Weighted Anderson clusters for the spin-½ Heisenberg comb on a J₁–J₂ backbone

Each cell n ∈ ℤ has spins aₙ and bₙ of length ½ (ħ = 1), and

H = Σₙ [aₙ·aₙ₊₁ + 1.5 aₙ·bₙ + aₙ·aₙ₊₂].

Bound the ground-state energy per cell, e, by sharing each coupling among its copies in a finite cluster, equally and then optimally.

Gaps come from the printed, rounded bounds.

If the translates of K add up to H, then e is at least K's lowest level. All bounds are verified and rounded outwards. On the consecutive sites a₁, b₁, a₂, b₂, a₃ (written a₁…a₃), equal shares give

K = (1/2) (a₁·a₂ + a₂·a₃) + (3/4) (a₁·b₁ + a₂·b₂) + a₁·a₃.

The sectors of K begin at −1.467 for total spin ½ (5 multiplets), −0.693 for 3/2 (4) and 0.875 for 5/2 (1). So e ≥ −1.467.

The lowest multiplet has ⟨a₁·a₂⟩ = −0.01 and ⟨a₂·a₃⟩ = −0.07; ⟨a₁·b₁⟩ = −0.43 and ⟨a₂·b₂⟩ = −0.73. To first order, moving part of a positive coupling to a copy with a higher mean raises the level. Optimizing and rounding gives

K = 0.75 a₁·a₂ + 0.25 a₂·a₃ + 1.5 a₁·b₁ + a₁·a₃.

For total spin 3/2, with a₁ + b₁, a₁ + b₁ + a₂ and a₁ + b₁ + a₂ + b₂ of lengths (0, ½, 1), (1, ½, 1), (1, 3/2, 1) or (1, 3/2, 2), the matrix is [[−17/16, −13√3/48, −√6/24, −√10/8], [−13√3/48, 7/48, −√2/48, −√30/48], [−√6/24, −√2/48, 79/96, −5√15/96], [−√10/8, −√30/48, −5√15/96, 3/32]]. The sectors of K begin at −1.3525 for total spin ½, −1.3525 for 3/2 and 0.875 for 5/2. The lowest is a root of 128λ³ + 112λ² − 76λ + 9. So e ≥ −1.353. These shares leave b₂ out altogether. This cluster's −1.343 in the table below uses the shares before rounding.

Matrix-product states of bond dimension χ give e ≤ −1.147 (χ = 2), −1.195 (χ = 4), −1.2318 (χ = 8), −1.2354 (χ = 16) and −1.2355 (χ = 32 to 48). For 12 of the 19 clusters tried, picked by their results, the table has the lower bound with equal shares, that level's total spin, and the bound with optimized shares. A gap is the distance to −1.2355 as a fraction of |e| ≈ 1.2355.

cluster | spins | states | equal shares | total spin | gap | optimized | gap | time
a₁…a₃ | 5 | 32 | −1.467 | ½ | 19% | −1.343 | 8.7% | 0.02 s
a₁…b₃ | 6 | 64 | −1.402 | 0 | 13% | −1.342 | 8.6% | 0.02 s
a₁…a₄ | 7 | 128 | −1.349 | ½ | 9.2% | −1.318 | 6.7% | 0.05 s
a₁…b₄ | 8 | 256 | −1.327 | 0 | 7.4% | −1.318 | 6.7% | 0.1 s
a₁…a₅ | 9 | 512 | −1.304 | ½ | 5.5% | −1.255 | 1.6% | 0.2 s
a₁…b₅ | 10 | 1024 | −1.294 | 0 | 4.7% | −1.255 | 1.6% | 0.5 s
a₁…a₆ | 11 | 2048 | −1.287 | ½ | 4.2% | −1.249 | 1.1% | 0.6 s
a₁…b₆ | 12 | 4096 | −1.279 | 0 | 3.5% | −1.249 | 1.1% | 2 s
a₁…a₇ | 13 | 8192 | −1.276 | ½ | 3.3% | −1.2417 | 0.50% | 1 s
b₁…b₇ | 13 | 8192 | −1.279 | ½ | 3.5% | −1.249 | 1.1% | 5 s
a₁…b₇ | 14 | 16384 | −1.270 | 0 | 2.8% | −1.2417 (unconverged) | 0.50% | 8 s
b₁…a₈ | 14 | 16384 | −1.276 | degenerate | 3.3% | −1.2417 | 0.50% | 8 s

So −1.2417 ≤ e ≤ −1.2355. The lower bound comes from the row a₁…a₇, by a separate certificate that is not printed. Optimized, a₁…a₅ already beats the −1.270 of 14 spins with equal shares. The cluster b₁…b₇, which cuts a₁·a₂, a₁·b₁, a₀·a₂, a₁·a₃ on the left and a₇·a₈, a₆·a₈, a₇·a₉ on the right, leaves an optimized gap of 0.0135, which is 2.2 times the 0.0062 of a₁…a₇, which cuts a₀·a₁, a₋₁·a₁, a₀·a₂ on the left and a₇·a₈, a₇·b₇, a₆·a₈, a₇·a₉ on the right. On a₁…a₆ optimizing gains 0.038. With the rest kept equal, reweighting aₙ·aₙ₊₁ and aₙ·aₙ₊₂ alone recovers 43% of the unrounded gain; aₙ·bₙ alone, 27% (separate gains need not add up).

On a₁…a₇, the rounded shares below, listed from left to right, prove e ≥ −1.2419. This cluster's −1.2417 in the table above uses the shares before rounding. At the optimum, some state of the lowest level gives all copies of a term one mean. The means are uncertified.

term | copies' means at equal shares | new shares | common mean at the optimum | trial state
aₙ·aₙ₊₁ | −0.11, −0.07, −0.07, −0.10, 0.001, −0.21 | 0.04, 0.19, 0.28, 0.28, 0.18, 0.03 | −0.084 | −0.084
aₙ·bₙ | −0.70, −0.69, −0.67, −0.66, −0.60, −0.66 | 0.02, 0.03, 0.57, 0.31, 0.54, 0.03 | −0.678 | −0.687
aₙ·aₙ₊₂ | −0.15, −0.16, −0.15, −0.17, −0.31 | 0.19, 0.13, 0.38, 0.13, 0.17 | −0.140 | −0.120

Periodic rings have the uncertified energies per cell −1.2318 for 6 cells (above [−1.2417, −1.2355]), −1.2396 for 7 (inside) and −1.235485 for 8 (above).

With coupling J on aₙ·aₙ₊₁ and aₙ·aₙ₊₂, the cluster a₁…a₃ has these rounded best shares. The upper bounds use χ ≤ 16.

J | equal-share bound | shares of aₙ·aₙ₊₁ | aₙ·bₙ | e ≥ | e ≤
0.25 | −1.148 | 0.23, 0.02 | 1.5, 0 | −1.1406 | −1.1326
0.5 | −1.218 | 0.42, 0.08 | 1.5, 0 | −1.187 | −1.154
1.5 | −1.788 | 1, 0.5 | 1.5, 0 | −1.575 | −1.354
2 | −2.136 | 1.25, 0.75 | 1.5, 0 | −1.851 | −1.500